Weighted clusters for a compass-type model on the bilayer kagome lattice, K = (1, 0.2)

Spins 1/2 with Pauli matrices σ = (X, Y, Z) sit on the infinite bilayer kagome lattice. Its 2D cell has six sites (A1 to A6), and A2(0,−1) is A2 shifted by (0,−1) cells. Each cell's 15 bonds form two symmetry classes:
class 1, K₁ = 1: x-bonds A1–A2, A1–A2(0,−1), A1–A3, A1–A3(1,−1), A2–A3, A2–A3(1,0); y-bonds A4–A5, A4–A5(0,−1), A4–A6, A4–A6(1,−1), A5–A6, A5–A6(1,0) (in a layer, making separate nets)
class 2, K₂ = 0.2: z-bonds A1–A4, A2–A5, A3–A6 (rungs, making dimers)
H = Σ K σᵞᵢσᵞⱼ counts each bond once. Here γ is the bond's own axis. Bound the ground-state energy per site, e.

Bounds are rounded outwards (lower ones down, upper ones up). Gaps and percentages come from the printed numbers.

Let k₁, k₂ be the means of ⟨σᵞσᵞ⟩ over each class. Then e = 2k₁ + 0.1 k₂. A symmetry that permutes the bonds' axes permutes X, Y and Z with them, by a rotation that includes time reversal if the permutation is odd. A site's half of its bonds splits by axis into anticommuting sums, with norms (2, 0.1) at A1. Their squares add, so e ≥ −√(2² + 0.1²) ≥ −2.0025.

Any state bounds e from above. These repeat a unit along the given cell vectors, perhaps with commuting or disjoint gates on top, so that interval arithmetic can evaluate them on the infinite lattice.
optimized unit | repeated by | e ≤
six unentangled spins | (1,0) (0,1) | −0.7 + 10⁻⁶
six spins with 15 commuting gates exp(−iθSᶻSᶻ), one a bond, in local axes | (1,0) (0,1) | −0.7016
two 9-site clusters | (1,1) (1,−2) | −0.7 + 10⁻⁶
two 9-site clusters joined by four 3-site gates | (1,1) (1,−2) | −0.7 + 10⁻⁶

For Anderson's cluster bound, spread one cell's total couplings, 12 for k₁ and 0.6 for k₂, over the matching terms in a cluster, to make an operator W. Averaged over its symmetry copies, ⟨W⟩ = 6e in the ground state, so e ≥ λ/6 for its lowest eigenvalue λ. The weights can be tuned, and other terms added with weights that cancel over equivalent places, since neither changes that average. These are six of 43 clusters tried with tuned weights, each the best trade-off of bound and simplicity in its size range, except V, picked as a weaker contrast:
I, a class-1 triangle with one of its nine neighbours: A1, A2, A3, A5
II, A1 with its five neighbours and one further site: A1, A2(0,−1), A3(1,−1), A2, A3, A4, A5(0,−1)
III, a class-1 triangle with six of its nine neighbours: A1, A2, A3, A4, A6, A1(−1,1), A3(1,−1), A2(−1,0), A2(0,−1)
IV, a class-1 triangle with seven of its nine neighbours: A1, A2, A3, A5, A4, A6, A1(−1,1), A3(1,−1), A2(−1,0), A2(0,−1)
V, a class-2 bond with its eight neighbours: A1, A4, A2, A3, A5, A6, A2(0,−1), A5(0,−1), A3(1,−1), A6(1,−1)
VI, a class-1 triangle with its nine neighbours: A1, A2, A3, A4, A5, A6, A1(0,1), A2(−1,0), A2(0,−1), A3(1,0), A1(−1,1), A3(1,−1)

The table has certified lower bounds on e, with the number of free weights in brackets. The gap is from a row's best bound to the best trial state's energy, relative to that energy's magnitude, 0.7016.
cluster | sites | bonds by class | equal weights | tuned weights | added pair terms | added four-site terms | gap | seconds
I | 4 | 3+1 | −0.7667 | −0.7346 (1) | −0.7346 (5) | none free | 4.7% | <0.1
II | 7 | 7+2 | −0.8687 | −0.7261 (7) | −0.7247 (46) | not run | 3.3% | 0.2
III | 9 | 10+2 | −0.8162 | −0.7226 (5) | −0.7207 (34) | not run | 2.7% | 0.3
IV | 10 | 12+3 | −0.7358 | −0.7205 (7) | −0.7203 (49) | not run | 2.7% | 0.4
V | 10 | 12+5 | −0.7309 | −0.7246 (2) | −0.7246 (8) | not run | 3.3% | 0.4
VI | 12 | 15+3 | −0.7363 | −0.7194 (3) | −0.7194 (16) | not run | 2.5% | 1
On VI, tuned weights close 49% of the gap from −0.7363 and added pair terms none. The 9 sites of III beat the 10 of V by 0.0039.

Number the sites of IV from 1 to 10. Each row's terms share its weight evenly.
for | terms | equal weight | mean in a ground state of that W | tuned weight
k₁ | 1–2, 2–3 | 2 | −0.331 | 2.21
k₁ | 1–3 | 1 | −0.331 | 1.14
k₁ | 1–8, 3–7 | 2 | 0.000 | 1.82
k₁ | 1–10, 3–9 | 2 | 0.000 | 1.82
k₁ | 4–5, 4–6 | 2 | −0.331 | 2.21
k₁ | 5–6 | 1 | −0.331 | 1.12
k₁ | 7–9, 8–10 | 2 | −1.000 | 1.68
k₂ | 1–5, 3–6 | 0.4 | −0.713 | 0.52
k₂ | 2–4 | 0.2 | −0.713 | 0.08
Equal weights let k₁ be −1.000 on 7–9 but 0.000 on the equivalent 1–8. Tuning gives these two terms the weights 0.84 and 0.91, and both means become −0.332 in a mixture of the tuned W's lowest states. With these rounded weights, interval Cholesky factorization proves W ≥ −4.3240, so e ≥ −0.7207. The table's −0.7205 comes from a separate certificate, with the weights tuned to seven decimals.

The best lower bound is the table's entry for VI with tuned weights, whose certificate isn't printed. So −0.7194 ≤ e ≤ −0.7016.
uncertified mean | optimum of cluster VI | best trial state | difference × coefficient in e
k₁ | −0.3321 | −0.3325 | −0.0008
k₂ | −0.5519 | −0.3667 | 0.0185
The last column adds up to 0.0177, which differs from cluster VI's gap of 0.0178 owing to rounding.

Retuning cluster IV, without added terms, at other values of K₂ gives these bounds, beside its uncertified means:
K₂ | e ≥ | k₁ | k₂
−0.4 | −0.7783 | −0.33 | 0.60
−0.2 | −0.7205 | −0.33 | 0.56
0 | −0.6667 | −0.33 | 0.01
0.4 | −0.7783 | −0.33 | −0.60
0.6 | −0.8400 | −0.32 | −0.64
1 | −0.9736 | −0.31 | −0.70
Used as a trial state at another K₂, the original ground state has energy e + (0.5 k₂)(K₂ − 0.2), which can't be below that row's bound. Since e ≤ −0.7016, K₂ = 1 gives k₂ ≥ (−0.9736 + 0.7016)/0.4 ≥ −0.680 and K₂ = 0 gives k₂ ≤ (−0.6667 + 0.7016)/(−0.1) ≤ −0.349.